A one-dimensional cluster A₂BC with contact forces

The real line holds two bosons A of mass 1, one particle B of mass 5 and one particle C of mass 2. H = Σpᵢ²/2mᵢ + Σgᵢⱼδ(xᵢ − xⱼ) over six pairs (ħ = 1), where g(AA) = 0, g(AB) = −2, g(AC) = −2 and g(BC) = −1. Is A₂BC stable, and where is the bottom E of its spectrum?

Decimal bounds, including those on the margin of stability, are rounded outwards (lower ones down, upper ones up). Percentages come from the printed bounds.

A pair of reduced mass μ has the cusp exp(−κ|x|), with κ = −μg: κ(AA) = 0 × 1/2 = 0, κ(AB) = 2 × 5/6 = 5/3, κ(AC) = 2 × 2/3 = 4/3 and κ(BC) = 1 × 10/7 = 10/7. So AB is bound at −½ × 5/3 × 2 = −5/3, AC is bound at −½ × 4/3 × 2 = −4/3 and BC is bound at −½ × 10/7 × 1 = −5/7.

Hall–Post: the internal kinetic energy is the sum of the pairs' relative ones with weights (mᵢ + mⱼ)/9, and each weight divides that pair's energy. That gives E ≥ −2 × (5/3)/(2/3) − 2 × (4/3)/(1/3) − (5/7)/(7/9) = −682/49 ≥ −13.9184.

Barta: E is at least the least Hψ/ψ of any positive ψ. The product ψ of the six cusps cancels every δ, and decays in each gap at the rate a = Σκ of the pairs spanning it. With vᵢ = −∂ᵢ ln ψ/mᵢ, the six orderings up to reflection have
ordering | a | v | Hψ/ψ = −Σ½mv² | probability
AABC | 3, 6, 86/21 | −3, −3, 8/21, 43/21 | −9/2 − 9/2 − 160/441 − 1849/441 = −122/9 | 0.1412
AACB | 3, 6, 100/21 | −3, −3, 13/21, 20/21 | −9/2 − 9/2 − 169/441 − 1000/441 = −734/63 | 0.1214
ABAC | 3, 31/7, 86/21 | −3, −2/7, 1/3, 43/21 | −9/2 − 10/49 − 1/18 − 1849/441 = −188/21 | 0.1913
ABCA | 3, 31/7, 3 | −3, −2/7, 5/7, 3 | −9/2 − 10/49 − 25/49 − 9/2 = −68/7 | 0.2611
ACAB | 3, 31/7, 100/21 | −3, −5/7, −1/3, 20/21 | −9/2 − 25/49 − 1/18 − 1000/441 = −22/3 | 0.1645
BAAC | 100/21, 31/7, 86/21 | −20/21, 1/3, 1/3, 43/21 | −1000/441 − 1/18 − 1/18 − 1849/441 = −46/7 | 0.1205
The least value, in AABC, proves E ≥ −122/9 ≥ −13.5556. The probabilities go as 1/Πa, and averaging with their unrounded values gives E ≤ −9.5755.

The v need not be a gradient. Squaring ∂ᵢ + mᵢvᵢ proves E ≥ −max Σ½mv² whenever the separation speeds of two neighbours, before and after their exchange, add up to at least −2g: 0 for AA, 4 for AB, 4 for AC and 2 for BC. The optimum rounds to this, with v reversed and negated in mirror images.
ordering | v | Σ½mv²
AABC | −2.55, −2.55, 0.32, 1.73 | 9.7514
AACB | −2.72, −2.72, 0.36, 0.95 | 9.78425
ABAC | −2.81, −0.47, 0.66, 2.25 | 9.7806
ABCA | −2.92, −0.31, 0.69, 3.1 | 9.78455
ACAB | −3.18, −1.16, −0.24, 1.15 | 9.73685
BAAC | −1.18, 0.48, 0.48, 2.46 | 9.763
In ABCA, for instance, AB has 2.61 + 1.39 = 4 with BACA, BC has 1 + 1 = 2 with ACBA and CA has 2.41 + 1.59 = 4 with ABAC. Hence E ≥ −9.78455.

For an upper bound, let the rate in a gap depend freely on the two groups that it separates: a = 2.9 for A–ABC, 5.1 for B–A₂C, 4.2 for C–A₂B, 5.6 for A₂–BC and 4.8 for AB–AC.
ordering | probability, rounded to sum to 1 | v | Σ½mv² | contacts Σga
AABC | 0.1586 | −2.9, −2.7, 0.28, 2.1 | 12.46 | −11.2 − 4.2 = −15.4
AACB | 0.1307 | −2.9, −2.7, 0.25, 1.02 | 10.51 | −11.2 − 5.1 = −16.3
ABAC | 0.1851 | −2.9, −0.38, 0.6, 2.1 | 9.156 | −5.8 − 9.6 − 8.4 = −23.8
ABCA | 0.2680 | −2.9, −0.38, 0.95, 2.9 | 9.674 | −5.8 − 4.8 − 5.8 = −16.4
ACAB | 0.1524 | −2.9, −0.95, −0.3, 1.02 | 7.754 | −5.8 − 9.6 − 10.2 = −25.6
BAAC | 0.1052 | −1.02, 0.3, 0.6, 2.1 | 7.236 | −10.2 − 8.4 = −18.6
The unrounded entries give E ≤ −9.6517, and sums of 3, 8 and 24 such functions, with identical particles told apart and then symmetrized, give −9.6689, −9.6945 and −9.7005 (0.70 s).

Against E ≤ −9.7005, relative gaps are 43% for Hall–Post, 40% for Barta and 0.71% for the unrounded v, whose bound is −9.7692 (9 ms). Uncertified, the optimum's multipliers (and the trial state) give probability 0.268 (0.264) to ABCA, 0.184 (0.190) to ABAC and 0.187 (0.170) to AABC, the trial state's three likeliest orderings, while ⟨δ⟩ is 1.32 (1.34) for AA, 2.25 (2.23) for AB, 2.01 (1.98) for AC and 2.50 (2.56) for BC.

The same bound on the fragments gives thresholds of at least −5.0679 for A + ABC, at least −3.3569 for C + A₂B, −3 for AB + AC, at least −2.7452 for B + A₂C and −5/7 for A₂ + BC. So A₂BC is stable, by at least 4.6326, or about 48% of |E|.